One electron in CLi₂¹¹⁺, with neighbouring nuclei 0.8 bohr apart

Nuclei of charges 6, 3 and 3 are fixed with the last two 0.8 bohr from the first, at a right angle. In atomic units and in the continuum, an electron has h = −∇²/2 − Σ Zₖ/rₖ. Bound its lowest level E.

Final and intermediate bounds are rounded outwards (lower ones down, upper ones up), with their coefficients rounded in the safe direction and distances between nuclei down. Gaps come from the printed bounds.

1. The united atom. With kinetic shares 1/2, 1/4, 1/4, h is an average of atoms of charge 12, so E ≥ −12²/2 = −72.

2. One function on each nucleus. With K = (κ² − ∇²)/2, each 1/rₖ is K/κ on e^(−κrₖ) and at most K/(2κ) on its K-orthogonal complement (Coulomb Sturmians). In K's inner product their normalized overlap is S = (1 + κd)e^(−κd) at distance d. So h's nth level is at least −κ²/2 if Σ Zₖ + λₙ ≤ 2κ, where λₙ is the nth largest eigenvalue of SₖₗZₗ.
At κ = 9.03, S is at most 0.0060 (d = 0.8) and 0.0005 (d = 0.8√2), and λ₁ is at most the largest row sum with the weights 1, 0.012, 0.012:
nucleus 1: 6 + 0.072·0.0060 ≤ 6.001
nuclei 2 and 3: 3 + (6·0.0060 + 0.036·0.0005)/0.012 ≤ 6.002
As 12 + 6.002 ≤ 2·9.03, E ≥ −9.03²/2 ≥ −40.78.

3. A ball around each nucleus. For any vector field F, −∇² ≥ div F − F². Take F outward, of size Z(1 − x²) with x = r/a, in disjoint balls of radius a, and zero outside. In a ball that leaves the potential −W, with W ≤ Z²(1 − x²)²/2 + 2Zx/a + Σ Zₖ/(dₖ − ax), summed over the other nuclei at distances dₖ. That sum is convex, so it lies below its chord. The resulting quartic is convex for x ≥ 0.6, and below that x² − x⁴/2 ≥ 0.82x². Outside the balls the attraction is harmonic, so it peaks on a surface, where it's below W. Hence E ≥ −max W.
Nucleus 1, a = 0.48: the chord runs from 6/0.8 = 7.5 to 6/0.32 = 18.75, so
W ≤ 25.5 + 36.25x − 36x² + 18x⁴ ≤ max(25.5 + 0.6·36.25 − 0.36·29.52, 43.75) = 43.75.
Nuclei 2 and 3, a = 0.32: the chord runs from 6/0.8 + 3/1.131 ≤ 10.16 to 6/0.48 + 3/0.811 ≤ 16.20, so
W ≤ 14.66 + 24.79x − 9x² + 9x⁴/2 ≤ max(14.66 + 0.6·24.79 − 0.36·7.38, 34.95) = 34.95.
So E ≥ −43.75.

4. A trial state. Put e^(−s) at nucleus 1, with s = 6r. Its kinetic energy is (1/2)·6², and its potential is 6·v(s), with v = 1/s − (1/s + 1)e^(−2s).
Charge 6 at the centre: v = 1.
Charge 6 at distance 0.8: s = 4.8 and v ≥ 0.20825.
So E ≤ (1/2)·6² − 6·(6 + 6·0.20825) ≤ −25.49.

Result: −40.78 ≤ E ≤ −25.49. Relative to the trial state's total binding, 25.49, the gaps are 182% (united atom), 60.0% (Sturmians) and 71.6% (balls). The nuclei repel by 36/0.8 + 9/(0.8√2) ≥ 52.95, so the total is at least 12.17, above the −18 of separated nuclei.

Second case. Nuclei of charges 6, 3 and 3 are fixed with the last two 1.65 bohr from the first, at a right angle.

1. The united atom. As in the last case.

2. A ball around each nucleus.
Nucleus 1, a = 0.99: the chord runs from 6/1.65 ≤ 3.637 to 6/0.66 ≤ 9.091, so
W ≤ 21.637 + 17.58x − 36x² + 18x⁴ ≤ max(21.637 + 17.58²/(4·29.52), 21.217) ≤ 24.26.
Nuclei 2 and 3, a = 0.66: the chord runs from 6/1.65 + 3/2.333 ≤ 4.923 to 6/0.99 + 3/1.673 ≤ 7.854, so
W ≤ 9.423 + 12.03x − 9x² + 9x⁴/2 ≤ max(9.423 + 0.6·12.03 − 0.36·7.38, 16.953) ≤ 16.96.
So E ≥ −24.26.

3. A trial state. Put e^(−s) at nucleus 1, with s = 6r. Its kinetic energy is (1/2)·6², and its potential is 6·v(s), with v = 1/s − (1/s + 1)e^(−2s).
Charge 6 at the centre: v = 1.
Charge 6 at distance 1.65: s = 9.9 and v ≥ 0.10101.
So E ≤ (1/2)·6² − 6·(6 + 6·0.10101) ≤ −21.63.

Result: −24.26 ≤ E ≤ −21.63. Relative to the trial state's total binding, 21.63, the gaps are 233% (united atom) and 12.2% (balls). The nuclei repel by 36/1.65 + 9/(1.65√2) ≥ 25.67, so the total is at least 1.41, above the −18 of separated nuclei.

Third case. Nuclei of charges 6, 3 and 3 are fixed with the last two 2 bohr from the first, at a right angle.

1. The united atom. As in the last case.

2. A ball around each nucleus.
Nucleus 1, a = 1.2: the chord runs from 6/2 = 3 to 6/0.8 = 7.5, so
W ≤ 21 + 14.5x − 36x² + 18x⁴ ≤ max(21 + 14.5²/(4·29.52), 17.5) ≤ 22.79.
Nuclei 2 and 3, a = 0.8: the chord runs from 6/2 + 3/2.828 ≤ 4.061 to 6/1.2 + 3/2.028 ≤ 6.480, so
W ≤ 8.561 + 9.919x − 9x² + 9x⁴/2 ≤ max(8.561 + 0.6·9.919 − 0.36·7.38, 13.98) = 13.98.
So E ≥ −22.79.

3. A trial state. Put e^(−s) at nucleus 1, with s = 6r. Its kinetic energy is (1/2)·6², and its potential is 6·v(s), with v = 1/s − (1/s + 1)e^(−2s).
Charge 6 at the centre: v = 1.
Charge 6 at distance 2: s = 12 and v ≥ 0.083333.
So E ≤ (1/2)·6² − 6·(6 + 6·0.083333) ≤ −20.99.

Result: −22.79 ≤ E ≤ −20.99. Relative to the trial state's total binding, 20.99, the gaps are 243% (united atom) and 8.6% (balls). The nuclei repel by 36/2 + 9/(2√2) ≥ 21.18, so the total is at least −1.61, above the −18 of separated nuclei.